A wire with seven sharp bends

A hard-walled strip of width 1 has mitred corners. Its centre line comes from infinity, turns 120° left at A, runs 3.5, turns 45° right at B, runs 1, turns 45° right at C, runs 1.5, turns 120° left at D, runs 2.5, turns 60° right at E, runs 1, turns 45° right at F, runs 3, turns 75° right at G, and goes on for ever. Bound the eigenvalues λₙ of −∇² below the continuum's edge π².

Bounds are rounded outwards (lower ones down, upper ones up). Gaps and binding energies come from the printed numbers.

A 60° sector of radius 2 fits into the outer corner at A, out to the inner corner. The first zero of J₃ is below 6.381, so λ₁ ≤ (6.381/2)² ≤ 10.18, too high to show binding.

Let the two leads start 1/4 beyond the first and last inner corners. Cut each lead off. A hard wall at the cut raises the levels. A Robin wall with the coefficient κ = √(t − ε), where t is that lead's threshold, can only lower any level that lies below the energy ε. With ε at the edge, finite elements (Lehmann–Goerisch from below, Ritz from above) bracket the count:

lead kept, in widths | Robin levels ≥ | hard levels ≤ | count | time
0 | 7.491, 7.879, 9.162, 9.786, 10.12 | 7.882, 8.551, 9.714, 10.15 | 3 to 4 | 0.5 s
1/2 | 7.799, 7.879, 9.330, 9.789, 10.11 | 7.882, 8.051, 9.663, 10.05 | 3 to 4 | 0.5 s
3/2 | 7.879, 7.905, 9.441, 9.795, 10.11 | 7.881, 7.928, 9.545, 9.858, 10.14 | 4 | 0.5 s

Putting ε at each level gives the lower bounds below, and trial tails that decay at the rate κ give the upper ones. Binding is the edge minus the upper bound.

n | κ | lower | upper | binding/edge | gap/binding
1 | 1.41 | 7.88002 | 7.88050 | 20.2% | 0.024%
2 | 1.396 | 7.9129 | 7.9183 | 19.8% | 0.28%
3 | 0.618 | 9.48730 | 9.48745 | 3.87% | 0.039%
4 | 0.2486 | 9.807664 | 9.807731 | 0.63% | 0.11%

So exactly four levels lie below the edge. By the same method, a lone bend has its lowest level in [9.8208, 9.8210] at 45°, [9.7195, 9.7199] at 60°, [9.5159, 9.5166] at 75° and [7.9131, 7.9186] at 120°. So by the upper bounds λ₁ binds 1.02 times as strongly as the sharpest bend alone. The table gives the trial probabilities (uncertified).

n | AB | BC | CD | DE | EF | FG | both ends
1 | 0.9% | 2.9% | 47.4% | 48.1% | 0.2% | <0.1% | 0.5%
2 | 49.4% | <0.1% | 0.5% | 0.6% | <0.1% | <0.1% | 49.5%
3 | 0.1% | 0.1% | 0.2% | 2.8% | 5.8% | 49.9% | 41.1%
4 | 2.2% | 2.4% | 2.0% | 22.5% | 30.4% | 20.2% | 20.3%